Delsarte–Yudin bounds for 111 particles on the sphere S² with the long-range repulsion −r

N = 111 classical particles lie on the unit sphere in ℝ³, and r is the chord between two. The energy E sums −r over all 6105 pairs, and E₀ is its minimum.

Bounds are rounded outwards (lower ones down, upper ones up). Gaps come from the printed bounds, and shares of the gap are rounded so that they add up.

With t = x·y = 1 − r²/2, a pair has f(t) = −(2 − 2t)^(1/2). The zonal polynomials of S² are P₁ = t, P₂ = (3t² − 1)/2, P₃ = (5t³ − 3t)/2, P₄ = (35t⁴ − 30t² + 3)/8, P₅ = (63t⁵ − 70t³ + 15t)/8, P₆ = (231t⁶ − 315t⁴ + 105t² − 5)/16, P₇ = (429t⁷ − 693t⁵ + 315t³ − 35t)/16, … By the addition theorem, each structure factor S_k = 1 + (2/111) Σ_pairs P_k(t) is a sum of squares. For h = Σ c_k P_k,
E = 6160.5 c₀ − 55.5 h(1) + Σ_pairs (f − h) + 55.5 Σ_(k≥1) c_k S_k,
so E₀ ≥ 6160.5 c₀ − 55.5 h(1) if h ≤ f and c₁, c₂, … ≥ 0.

Where should h touch f? The uniform moments are ⟨t^j⟩ = 0, 1/3, 0, 1/5, 0, 1/7, 0, 1/9, 0, … If S₁ to S_m vanished, a particle's 110 partners would have Σ t^j = 111⟨t^j⟩ − 1 = −1, 36, −1, 106/5, −1, 104/7, −1, 34/3, −1, … up to j = m. Rule m, the Gauss or Radau quadrature for these sums, puts w partners at each root t of a polynomial. As f's derivatives are nonnegative, its Hermite interpolant there is an h ≤ f. Each has c_k ≥ 0, and proves E₀ ≥ 55.5 Σ w f. The last column is the rule's own 1 + Σ w P_(m+1)(t), which no real configuration can make negative. The table skips some m, and its entries are calculated from the unrounded t and w.
m | polynomial | t (w) | f(t) | lower bound | S_(m+1)
1 | 110t + 1 | −0.009 (110) | −1.421 | −8673 | −54
2 | (t + 1)(109t − 35) | −1 (27.49), 0.321 (82.51) | −2.000, −1.165 | −8388 | −59
3 | 107t² + 2t − 35 | −0.581 (54.98), 0.563 (55.02) | −1.778, −0.9352 | −8282.3 | −41
4 | (t + 1)(175t² − 66t − 35) | −1 (12.21), −0.297 (56.34), 0.674 (41.45) | −2.000, −1.610, −0.8076 | −8248.9 | −44
6 | (t + 1)(1155t³ − 455t² − 495t + 91) | −1 (6.87), −0.580 (36.12), 0.169 (42.65), 0.805 (24.36) | −2.000, −1.777, −1.289, −0.6248 | −8222.4 | −36
7 | 3325t⁴ + 140t³ − 2790t² − 60t + 273 | −0.863 (19.1), −0.347 (35.8), 0.326 (35.82), 0.842 (19.29) | −1.930, −1.641, −1.161, −0.5618 | −8217.14 | −29
13 | degree 7 | −0.950 (7.06), −0.746 (15.25), −0.416 (20.82), −0.018 (22.8), 0.381 (20.86), 0.713 (15.41), 0.923 (7.81) | −1.975, −1.869, −1.683, −1.427, −1.112, −0.7580, −0.3912 | −8210.136 | −19
18 | degree 10 | −1 (1.02), −0.933 (6.13), …, 0.568 (13.7), 0.786 (10.32), 0.935 (6.03) | −2.000, −1.966, …, −0.9293, −0.6539, −0.3617 | −8209.7909 | −1.1
19 | degree 10 | −0.988 (1.88), −0.918 (6.11), …, 0.569 (13.64), 0.786 (10.29), 0.935 (6.03) | −1.994, −1.958, …, −0.9283, −0.6536, −0.3617 | −8209.7905 | 19
At m = 20, the rule has a root outside (−1, 1). Rule 19 has S₂₁ = 7.2, S₂₂ = −12, S₂₃ = 2.2, S₂₄ = −2.3, S₂₅ = 1.1.

For an explicit h of degree 6, round the nodes to −1, −0.6, −0.6, 0.2, 0.2, 0.8, 0.8 (doubled where h is tangent). Calculated unrounded and shown to 5 decimals, f's divided differences are
order 0: −2, −1.78885, −1.78885, −1.26491, −1.26491, −0.63246, −0.63246
order 1: 0.52786, 0.55902, 0.65493, 0.79057, 1.05409, 1.58114
order 2: 0.07788, 0.11989, 0.16955, 0.43921, 0.87841
order 3: 0.03501, 0.06208, 0.19261, 0.73201
order 4: 0.02256, 0.09324, 0.38528
order 5: 0.03927, 0.2086
order 6: 0.09408
h = −2 + 0.52786(t + 1) + 0.07788(t + 1)(t + 0.6) + 0.03501(t + 1)(t + 0.6)² + 0.02256(t + 1)(t + 0.6)²(t − 0.2) + 0.03927(t + 1)(t + 0.6)²(t − 0.2)² + 0.09408(t + 1)(t + 0.6)²(t − 0.2)²(t − 0.8)
= −1.41495 + 0.71246t + 0.17882t² + 0.03765t³ + 0.02551t⁴ + 0.13334t⁵ + 0.09408t⁶
= −1.3368 + 0.7922 P₁ + 0.17858 P₂ + 0.07432 P₃ + 0.03515 P₄ + 0.01693 P₅ + 0.00652 P₆.
Here f − h = (t + 1)(t + 0.6)²(t − 0.2)²(t − 0.8)² f⁽⁷⁾(ξ)/5040 ≥ 0, h(1) = −0.2331 and E₀ ≥ −8223.

Rule 19 violates S₂₂ ≥ 0. Linear programs go further, with h ≤ f proved in interval arithmetic.
degree | k > 19 held at S_k ≈ 0 | nearest shells t (w) with w ≥ 0.01, uncertified | lower bound | next S_k ≤ −0.002 (k ≤ 48) | seconds
22 | 22 | 0.571 (13.52), 0.787 (10.26), 0.935 (6.02) | −8209.7900 | S₂₃ = −6.5 | 0.1
23 | 21, 22, 23 | 0.573 (13.36), 0.787 (10.22), 0.935 (6.02) | −8209.7896 | S₂₄ = −9.3 | 0.1
24 | 21, 22, 23, 24 | 0.579 (12.73), 0.788 (10.11), 0.935 (6) | −8209.7884 | S₂₅ = −8.5 | 0.09
25 | 21, 22, 23, 24, 25 | 0.589 (11.53), 0.789 (9.97), 0.935 (5.99) | −8209.7873 | S₂₆ = −11 | 0.08
48 | 21, 22, 23, 24, 25, 26, 27, 28, 29, 30, 31, 32, 33, 36, 37, 38, 41, 42, 43, 44, 45, 46, 47, 48 | 0.75 (5.58), 0.811 (5.51), 0.935 (5.86) | −8209.7808 | – | 0.2

The best of 1000 numerical descents has, numerically, the point group D3, 19 kinds of site and the Delaunay coordinations 5 (×12), 6 (×99), with t from −0.999 to 0.945. Its verified energy gives −8209.7808 ≤ E₀ ≤ −8209.7593. Random positions average −8140.00, so the correlation energy (the amount that the upper bound saves) is 69.76. Relative to the correlation energy, the gap is 664% at degree 1, 256% at 2, 104% at 3, 56% at 4, 18% at 6, 11% at 7, 0.54% at 13, 0.045% at 18, 0.045% at 19, 0.044% at 22, 0.043% at 23, 0.042% at 24, 0.040% at 25 and 0.031% at 48.

Of the remaining gap of 0.0215, Σ (f − h) supplies 40.0% (all shares are uncertified, and from unrounded values). Here the trial's pairs are assigned to the relaxed optimum's nearest shell in t, for the first 7 of 22:
r | partners, relaxed | partners, trial | share of gap
0.359 | 5.86 | 5.89 | 37.0%
0.614 | 5.51 | 5.46 | 2.4%
0.707 | 5.58 | 5.78 | 0.4%
0.918 | 10.0 | 9.84 | 0.2%
1.030 | 5.09 | 5.84 | under 0.1%
1.168 | 4.29 | 3.73 | under 0.1%
1.211 | 8.85 | 8.76 | under 0.1%
The S_k supply 60.0%, with 35.4% from those that the next table leaves out. Forbidding P_k at degree 48 adds the last column to the relative gap. A 0 means zero within the solvers' tolerance.
k | c_k | relaxed S_k | trial S_k | share of gap | loss
1 | 0.799 | 0 | 0 | 0% | 4100%
2 | 0.189 | 0 | 5.6×10⁻⁸ | under 0.1% | 534%
15 | 0.000474 | 0 | 0.061 | 7.5% | 0.23%
17 | 9.80×10⁻⁵ | 0 | 0.020 | 0.5% | 0.044%
18 | 2.66×10⁻⁵ | 0 | 1.1 | 7.7% | 0.0047%
19 | 0 | 7.1 | 8.6 | 0% | 0
20 | 0 | 9.5 | 4.3 | 0% | 0
21 | 1.28×10⁻⁵ | 0 | 0.72 | 2.4% | 0.0036%
22 | 2.87×10⁻⁵ | 0 | 0.88 | 6.5% | 0.0075%

No slack term can exceed the gap, so a ground state has every r ≥ 0.14 (by interval bounds on the last f − h; the trial's least is 0.332) and S₁ ≤ 0.0215/(55.5c₁) ≤ 0.00049, or |Σx| ≤ 0.24.